Band bottom of a square array of quantum dots with plane group p4gm

A particle in the infinite continuum has H = −∇²/(4π²) + V. The cell is spanned by perpendicular vectors of length 1. With centres in fractional coordinates, V = −1 in discs of radius 0.14 centred at (0.2, 0.3), (0.3, 0.8), (0.7, 0.2) and (0.8, 0.7); and V = 0 elsewhere. Bound its least energy E₀.

Bounds are rounded outwards (lower ones down, upper ones up), and each term in a sum's upper bound is rounded up. Percentage widths come from the printed numbers.

The discs fill f = 4×π×0.14² ≈ 0.246301 of the cell. So ⟨V⟩ ≈ −0.246301, its variance is σ² ≈ 0.1856, and −1 ≤ E₀ ≤ −0.2463. Wave vectors are listed in the reciprocal basis, so exp(2πi G·r) is periodic for integers G = (h, j), and |G|² = h² + j². The ground state is periodic, and every wave but the constant has kinetic energy t = |G|² ≥ 1. Temple's bound is ⟨V⟩ − σ²/(1 − 1 − ⟨V⟩) ≥ −1.000, no better than min V. Capping all those t at 1 lowers H to 1 + V minus the projector on the constant. So E is a lower bound if 1 + V − E is positive, with harmonic mean at least 1. At E = −0.4963 that mean is 1/(0.246301/0.4963 + 0.753699/1.4963) ≈ 1.00002.

The Fourier coefficients are V(G) = V f F S, where F = 2J₁(x)/x at x = 2π|G| × radius, and S is the mean of exp(−2πi G·r) over the centres. Let w sum |V(G)|² over a set of equivalent G, so that by Parseval the w total σ². Among the first shells, it vanishes for (1, 0) and (3, 0). Off the constant, H ≥ t − 1, so by the Schur complement any E below 0 with Σ w/(t − 1 − E) ≤ ⟨V⟩ − E is a lower bound. Try E = −0.2863, with F and w calculated from unrounded values:

G | count | t | x | F | S | w | w/(t − 0.7137) ≤
(1, 1) | 4 | 2 | 1.24 | 0.819 | −0.095 | 0.00148 | 0.00116
(2, 0) | 4 | 4 | 1.76 | 0.660 | −0.809 | 0.06916 | 0.02105
(2, 1) | 8 | 5 | 1.97 | 0.588 | −0.559 | 0.05250 | 0.01225
(2, 2) | 4 | 8 | 2.49 | 0.402 | 0.655 | 0.01679 | 0.00231
(3, 1) | 8 | 10 | 2.78 | 0.299 | 0.25 | 0.00271 | 0.00030
(3, 2) | 8 | 13 | 3.17 | 0.172 | −0.345 | 0.00171 | 0.00014

The remaining 0.04125, or 22% of σ², has t ≥ 16 and adds at most 0.00270. The total, 0.03991, is under ⟨V⟩ − E ≥ 0.03999, so E₀ ≥ −0.2863, which beats −0.4963.

In real space, cut out a disc of radius 0.254 around each dot, with a free (Neumann) wall, which can only lower the energy. These don't overlap, and H ≥ 0 between them. At E = −0.3347 the radial solution J₀(qr) has q ≈ 5.125, no node, and u′/u ≈ −1.968 at r = 0.14. The outer solution, with decay rate 3.635 and no slope at the wall, has the lower value −1.969 there. Joined, they make a positive u with Hu ≥ Eu, so E₀ ≥ −0.3347, which is no better than −0.2863.

Now keep all waves below t = Λ, and write [g] for a function's matrix in them. Schur's bound subtracts ([V²] − [V]²)/(Λ − 1 − E) from [V]. Capping the kinetic energy at Λ replaces [V] by [1/(Λ + V − E)]⁻¹ − Λ + E, since a positive g is at least [1/g]⁻¹. Either way, E is a lower bound if t plus that matrix has no eigenvalue below E.

waves | Λ | Ritz (upper) | Schur | capped | width/(⟨V⟩ − E₀) | time
1 | 1 | −0.24 | −0.58 | −0.50 | 755% | 9 ms
9 | 4 | −0.246 | −0.304 | −0.300 | 157% | 6 ms
21 | 8 | −0.2767 | −0.2871 | −0.2862 | 28% | 5 ms
69 | 25 | −0.2801 | −0.2820 | −0.2820 | 5.5% | 17 ms
193 | 64 | −0.28066 | −0.28105 | −0.28105 | 1.1% | 68 ms
593 | 193 | −0.280755 | −0.280832 | −0.280832 | 0.22% | 0.9 s

So −0.280832 ≤ E₀ ≤ −0.280755. The table's percentages take ⟨V⟩ − E₀ as 0.034454. From 69 waves on, the width falls about as Λ^−1.6. The Ritz state has kinetic energy 0.037, and 32% of its weight in the discs, which fill 25%.

Second-order perturbation theory has Σw/t ≈ 0.00074 + 0.01729 + 0.01050 + 0.00210 + 0.00027 + 0.00013, plus at most 0.00258. Its energy, in [−0.2800, −0.2773], is provably too high.

At other strengths:

V scaled by | ⟨V⟩ | capped, one wave | E₀ from 193 waves
−1 | 0.2463 | 0.1318 | [0.21708, 0.21739]
0.25 | −0.0616 | −0.0747 | [−0.06362, −0.06359]
1 | −0.2463 | −0.4963 | [−0.28105, −0.28066]
4 | −0.9852 | −3.2987 | [−1.6401, −1.6328]